Li₂He⁷⁺ as an isosceles triangle with an apex of 150°: a lower bound from the local energy of a combination of Slater functions

An electron moves around these fixed nuclei, with positions (x, y, z) in bohr:
  1: charge 2 at (−0.23, 0, 0)
  2: charge 3 at (0.03, 0.97, 0)
  3: charge 3 at (0.03, −0.97, 0)
E is the ground-state energy. In atomic units, without the constant repulsion between the nuclei, H = −∇²/2 + V, where V is the sum over the nuclei of −(charge)/(distance from the nucleus). Write Δ for ∇².
A variational calculation with many Gaussians gives E ≈ −8.695 (computed). The task is to prove a lower bound without a basis set.

Terms that are alike share a coefficient, and are written as sums:
  Σ is over all the nuclei
  Σ_A is over nucleus 1
  Σ_B is over nuclei 2 and 3
  Σ_K is over the pairs (1, 2) and (1, 3), 1.0 apart
  Σ_L is over the pair (2, 3), 1.9 apart
  Σ_T is over the triple (1, 2, 3)
Inside a sum, a, b and d are the electron's distances from the first, second and third nucleus. So |∇a| = 1 and Δa = 2/a, and c = ∇a·∇b is the cosine of the angle between the directions to the two nuclei. Also r² = x² + y² + z².

For a positive function P, which may have cusps but no kink across a surface, the local energy of φ = P is
  W = Hφ/φ = V − ΔP/(2P).
For any state ψ, integration by parts gives ⟨ψ|H − W|ψ⟩ = ∫|∇ψ − ψ∇φ/φ|²/2 ≥ 0, so E ≥ inf W (Barta's inequality). If P is a linear combination of fixed functions, W ≥ a given bound is one linear constraint on the coefficients for each point, so the best bound comes from linear programs, and needs no integrals. Only a few constraints are active. Adding a multiple of f to P changes W at the rate ((V − W)f − Δf/2)/P. The sum of these rates, weighted by the active constraints' Lagrange multipliers, is the rate at which the best bound starts to change, so it gives the coefficient's sign. The exception is an f that outgrows P far away, as a negative coefficient would then make P negative. Limits are for ε → 0⁺. Where W diverges, the constraint is that its leading coefficient is not negative, and the rates are those of that coefficient. The rates use the printed coefficients. Multipliers and optimized values are only computed. The multipliers add up to 1, apart from those where W diverges, and negligible ones are left out. “Proved” means that P > 0 and W ≥ the bound were verified for all configurations by interval arithmetic on boxes, with 1/r as a coordinate far away, and with each pole bounded through its coefficient. Proved bounds are rounded down, and the gaps and their percentages come from the bounds and E as printed.

Far away, W tends to −k²/2 if P falls off as exp(−kr), so the bound can only approach E if k ≤ √(−2E) ≈ 4.17. Start with equal orbitals on all the nuclei, P = Σ(exp(−3.9a)). At a nucleus, W has a pole with coefficient 3.9/P minus the charge. For one nucleus of each kind:
  nucleus 1: P ≈ 1.040, coefficient 1.750
  nucleus 2: P ≈ 1.020, coefficient 0.824
No pole is negative, and E ≥ −12 is proved, which leaves a gap of 3.3 to the computed E. W is lowest at (−0.04, 0.49, 0), 0.49 from nucleus 2, which is constraint (1).

Each new term comes from a scan of simple ones, with exponents and constants sized from the variational calculation. Every candidate in turn is added, with all the coefficients roughly optimized, and is set aside if that fails or makes them very large. One of the rest is picked by how close its bound comes to the computed E, with a penalty for a long formula. The other candidates shown are sampled afterwards, favouring those that gain, but leaving out any that beat it or nearly tie. Pairs of the candidates shown are tried too, though some may be skipped. A pair is kept only if it looks clearly better than those tried that include the term picked and have no tiny coefficient. These tries are reported only when they are adopted.

Round 1. About 80 candidates are tried for a term βf, including these:
  f = Σ_L(exp(−0.78a − 3.12b) + exp(−3.12a − 0.78b)), Δf = Σ_L((−1.56/a − 6.24/b + 0.6084(17 + 8c)) exp(−0.78a − 3.12b) + (−6.24/a − 1.56/b + 0.6084(17 + 8c)) exp(−3.12a − 0.78b)).
  f = Σ_L((a − b)² exp(−1.95a − 1.95b)), Δf = Σ_L((4(a − b)/a − 3.9(a − b)²/a − 4(a − b)/b − 3.9(a − b)²/b + 4(1 − c) + 7.605(1 + c)(a − b)²) exp(−1.95a − 1.95b)).
  f = Σ_L(ab exp(−1.95a − 1.95b)), Δf = Σ_L((2a/b + 2b/a − 3.9a(2 + c) − 3.9b(2 + c) + 2c + 7.605ab(1 + c)) exp(−1.95a − 1.95b)). It outgrows P far away, so β ≥ 0.
  f = Σ_A(exp(−3.9a)/(0.5 + a)), Δf = Σ_A((−7.8/(a(0.5 + a)) + 15.21/(0.5 + a) − 2/(a(0.5 + a)²) + 7.8/(0.5 + a)² + 2/(0.5 + a)³) exp(−3.9a)).
  f = Σ_L(exp(−1.95a − 1.95b)), Δf = Σ_L((−3.9/a − 3.9/b + 7.605(1 + c)) exp(−1.95a − 1.95b)).
With all the coefficients optimized again:
  f | rate at (1) | best β | bound
  Σ_L(exp(−0.78a − 3.12b) + exp(−3.12a − 0.78b)) | 1.0 | 6.0 | −10.4
  Σ_L((a − b)² exp(−1.95a − 1.95b)) | 0.29 | 1.0 | −11.7
  Σ_L(ab exp(−1.95a − 1.95b)) | 0.11 | 5.2 | −11.7
  Σ_A(exp(−3.9a)/(0.5 + a)) | −1.4 | −0.23 | −11.6
  Σ_L(exp(−1.95a − 1.95b)) | 0.41 | 18 | −9.6
Keep Σ_L(exp(−1.95a − 1.95b)), so that P = Σ(exp(−3.9a)) + β Σ_L(exp(−1.95a − 1.95b)).
With β = 20, E ≥ −9.64 is proved, which leaves a gap of 0.95.
At the optimum, the active constraint is:
  (1) (−0.45, 1, 0), 0.48 from nucleus 2: multiplier 1

Round 2. About 80 candidates are tried for a term γf, including these:
  f = Σ_K((a + b)² exp(−1.95a − 1.95b)), Δf = Σ_K((4(a + b)/a − 3.9(a + b)²/a + 4(a + b)/b − 3.9(a + b)²/b + 4(1 + c) − 15.6(1 + c)(a + b) + 7.605(1 + c)(a + b)²) exp(−1.95a − 1.95b)). It outgrows P far away, so γ ≥ 0.
  f = Σ_K(exp(−0.78a − 3.12b)), Δf = Σ_K((−1.56/a − 6.24/b + 0.6084(17 + 8c)) exp(−0.78a − 3.12b)).
  f = Σ_A(a² exp(−3.9a)), Δf = Σ_A((6 − 23.4a + 15.21a²) exp(−3.9a)). It outgrows P far away, so γ ≥ 0.
  f = Σ_K(ab exp(−3a − 3b)), Δf = Σ_K((2a/b + 2b/a − 6a(2 + c) − 6b(2 + c) + 2c + 18ab(1 + c)) exp(−3a − 3b)).
  f = Σ_K(exp(−3.9b)/(2 + a)), Δf = Σ_K((−7.8/(b(2 + a)) + 15.21/(2 + a) − 2/(a(2 + a)²) + 7.8c/(2 + a)² + 2/(2 + a)³) exp(−3.9b)).
With all the coefficients optimized again:
  f | rate at (1) | best γ | bound
  Σ_K((a + b)² exp(−1.95a − 1.95b)) | 0.84 | 0.10 | −9.57
  Σ_K(exp(−0.78a − 3.12b)) | 0.41 | 0.81 | −9.42
  Σ_A(a² exp(−3.9a)) | 0.054 | 0.79 | −9.60
  Σ_K(ab exp(−3a − 3b)) | 0.054 | 4.5 | −9.39
  Σ_K(exp(−3.9b)/(2 + a)) | 0.046 | 1.0 | −9.60
Keep Σ_K(ab exp(−3a − 3b)), so that P = Σ(exp(−3.9a)) + β Σ_L(exp(−1.95a − 1.95b)) + γ Σ_K(ab exp(−3a − 3b)).
With γ = 5 and β = 13, E ≥ −9.4 is proved, which leaves a gap of 0.71.
At the optimum, the active constraint is:
  (1) (−0.25, 0.864, 0), 0.30 from nucleus 2: multiplier 1

Round 3. So far k = 3.9. Try other values in P = Σ(exp(−ka)) + β Σ_L(exp(−0.5ka − 0.5kb)) + γ Σ_K(ab exp(−3a − 3b)), optimizing the coefficients for each:
  k = 3: −11.12
  k = 3.3: −10.14
  k = 3.6: −9.44
  k = 3.9: −9.39
  k = 4.1: −9.90
So k stays at 3.9.

Round 4. About 80 candidates are tried for a term δf, including these:
  f = Σ_L(ab exp(−3a − 3b)), Δf = Σ_L((2a/b + 2b/a − 6a(2 + c) − 6b(2 + c) + 2c + 18ab(1 + c)) exp(−3a − 3b)).
  f = Σ_T(exp(−1.3a − 1.3b − 1.3d)).
  f = Σ_A(a³ exp(−3.9a)), Δf = Σ_A((12a − 31.2a² + 15.21a³) exp(−3.9a)). It outgrows P far away, so δ ≥ 0.
  f = Σ_L((a − b) exp(−3.9a) + (b − a) exp(−3.9b)), Δf = Σ_L((2/a − 7.8(a − b)/a − 2/b + 7.8(c − 1) + 15.21(a − b)) exp(−3.9a) + (−2/a + 2/b − 7.8(b − a)/b + 7.8(c − 1) + 15.21(b − a)) exp(−3.9b)).
With all the coefficients optimized again:
  f | rate at (1) | best δ | bound
  Σ_L(ab exp(−3a − 3b)) | −0.0028 | −82 | −9.21
  Σ_T(exp(−1.3a − 1.3b − 1.3d)) | −0.045 | −1.2 | −9.36
  Σ_A(a³ exp(−3.9a)) | −0.082 | no gain (meaning under about 1% of what is left to gain)
  Σ_L((a − b) exp(−3.9a) + (b − a) exp(−3.9b)) | 0.30 | 0.16 | −9.35
Keep Σ_L(ab exp(−3a − 3b)), so that P = Σ(exp(−3.9a)) + β Σ_L(exp(−1.95a − 1.95b)) + γ Σ_K(ab exp(−3a − 3b)) + δ Σ_L(ab exp(−3a − 3b)).
With δ = −80, γ = 10.5 and β = 14, E ≥ −9.21 is proved, which leaves a gap of 0.52.

So far, P = Σ(exp(−3.9a)) + 14 Σ_L(exp(−1.95a − 1.95b)) + 10.5 Σ_K(ab exp(−3a − 3b)) − 80 Σ_L(ab exp(−3a − 3b))
gives E ≥ −9.21. The gap is 5.9% of the binding energy, −E.

The search went further. Those steps are left out, as each gained little or was not proved, but they did lead to a better bound. The best one proved is E ≥ −9.16, which leaves a gap of 0.47, and comes from
  P = Σ(exp(−3.9a)) + 15 Σ_L(exp(−1.95a − 1.95b)) + 10.3 Σ_K(ab exp(−3a − 3b)) − 80 Σ_L(ab exp(−3a − 3b)) − 0.07 Σ_B(exp(−3.9a)/(0.5 + a)).